Ground-state bootstrap of three planar rotors with antiferromagnetic coupling

The angles φⱼ have period 2π, and nⱼ = −i ∂/∂φⱼ has no cut-off. H = n₁² + n₂² + 2n₃² + V, with
  V = 4 cos 2φ₁ + 2 cos(φ₁ − φ₂) + 4 cos 2φ₂ + 2 cos(φ₂ − φ₃) + 4 cos 2φ₃.
Bound the ground energy E₀ on both sides.

Bounds are rounded outwards (lower ones down, upper ones up). Gaps and growth factors come from the printed numbers.

The ground state is invariant under (φ₁, φ₂, φ₃) → (−φ₁, −φ₂, −φ₃) and (φ₁, φ₂, φ₃) → (φ₁ + π, φ₂ + π, φ₃ + π). For an angle θ, write i[H, θ] = 2κm with [θ, m] = i, and V′ = i[m, V]. The stationarity of m sin tθ is the recursion 2κt⟨m cos tθ m⟩ = ⟨V′ sin tθ⟩ − ½κt³⟨cos tθ⟩. For instance, at t = 1:
  θ = 2φ₁: κ = 4, m = 0.5n₁, V′ = −4 sin 2φ₁ − sin(φ₁ − φ₂)
    ⟨m cos θ m⟩ = (−4 − 4⟨cos 2φ₁⟩ − ⟨cos(φ₁ + φ₂)⟩ + 4⟨cos 4φ₁⟩ + ⟨cos(3φ₁ − φ₂)⟩)/16
  θ = φ₁ − φ₂: κ = 2, m = 0.5n₁ − 0.5n₂, V′ = −4 sin 2φ₁ − 2 sin(φ₁ − φ₂) + 4 sin 2φ₂ + sin(φ₂ − φ₃)
    ⟨m cos θ m⟩ = −0.25 − ⟨cos(φ₁ + φ₂)⟩ − 0.125⟨cos(φ₁ − φ₃)⟩ − 0.25⟨cos(φ₁ − φ₂)⟩ + 0.5⟨cos(3φ₁ − φ₂)⟩ + 0.25⟨cos(2φ₁ − 2φ₂)⟩ + 0.125⟨cos(φ₁ − 2φ₂ + φ₃)⟩ + 0.5⟨cos(φ₁ − 3φ₂)⟩
  θ = 2φ₂: κ = 4, m = 0.5n₂, V′ = sin(φ₁ − φ₂) − 4 sin 2φ₂ − sin(φ₂ − φ₃)
    ⟨m cos θ m⟩ = (−4 − ⟨cos(φ₁ + φ₂)⟩ − 4⟨cos 2φ₂⟩ − ⟨cos(φ₂ + φ₃)⟩ + ⟨cos(φ₁ − 3φ₂)⟩ + 4⟨cos 4φ₂⟩ + ⟨cos(3φ₂ − φ₃)⟩)/16

For a real periodic F, H is the local energy ε = (H exp F)/exp F plus a positive form in the operators ∂ⱼ − ∂ⱼF. Take
  F = −0.6 cos 2φ₁ − 0.2 cos(φ₁ − φ₂) − 0.6 cos 2φ₂ − 0.2 cos(φ₂ − φ₃) − 0.4 cos 2φ₃
  ∂₁F = 1.2 sin 2φ₁ + 0.2 sin(φ₁ − φ₂)
  ∂₂F = −0.2 sin(φ₁ − φ₂) + 1.2 sin 2φ₂ + 0.2 sin(φ₂ − φ₃)
  ∂₃F = −0.2 sin(φ₂ − φ₃) + 0.8 sin 2φ₃
  ε = −2.18 + 1.6 cos 2φ₁ − 0.48 cos(φ₁ + φ₂) − 0.04 cos(φ₁ − φ₃) + 1.6 cos(φ₁ − φ₂) + 1.6 cos 2φ₂ − 0.56 cos(φ₂ + φ₃) + 1.4 cos(φ₂ − φ₃) + 0.8 cos 2φ₃ + 0.72 cos 4φ₁ + 0.24 cos(3φ₁ − φ₂) + 0.04 cos(2φ₁ − 2φ₂) + 0.04 cos(φ₁ − 2φ₂ + φ₃) + 0.24 cos(φ₁ − 3φ₂) + 0.72 cos 4φ₂ + 0.24 cos(3φ₂ − φ₃) + 0.06 cos(2φ₂ − 2φ₃) + 0.32 cos(φ₂ − 3φ₃) + 0.64 cos 4φ₃
A sum of squares proves ε ≥ −8.5, so E₀ ≥ −8.5.

At level L, an operator O combines products of up to L of V's exponentials, and of up to L − 1 with one nⱼ. Every state has ⟨O†O⟩ ≥ 0, and the ground state is stationary and has ⟨O†[H, O]⟩ ≥ 0 too. The least and greatest ⟨H⟩ that they allow bound E₀, by exactly checked semidefinite duals. The gap is from the lower bound to the best trial energy, relative to the energy gained from V, −E₀ ≈ 6.68.

L | operators | lower, from ⟨O†O⟩ alone | lower | upper | gap | seconds
1 | 14 | −7.65 | −7.42 | none | 0.11 | 0.1
2 | 86 | −6.713 | −6.696 | 0.03 | 0.0024 | 33

Trial states give E₀ ≤ −6.656 (a product state) and E₀ ≤ −6.680 (all |nⱼ| ≤ 9). With constraints left out at level 2:

restriction | lower | distance from the best trial energy grows by
only multiples of one term's angle | −6.740 | ×3.8
⟨O†[H, O]⟩ ≥ 0 only at level 1, stationarity kept | −6.711 | ×1.9
no new operator uses 2φ₂ | −6.723 | ×2.7

The constraints bound other means too. The last two columns are uncertified.

mean of | certified at level 2, with ⟨H⟩ ≤ the trial energy | an optimum of ⟨O†O⟩ ≥ 0 at level 1 | product state
cos(φ₁ − φ₂) | [−0.831, −0.811] | −0.70 | −0.82
cos(φ₂ − φ₃) | [−0.783, −0.739] | −0.63 | −0.76
cos 2φ₁ | [−0.670, −0.656] | −0.69 | −0.67
cos 2φ₂ | [−0.686, −0.675] | −0.70 | −0.69

The harmonic approximation min V + ½Σω, with min V ≈ −16 and ω ≈ 5.77, 6.46, 8.54, gives −5.615, which is provably too high.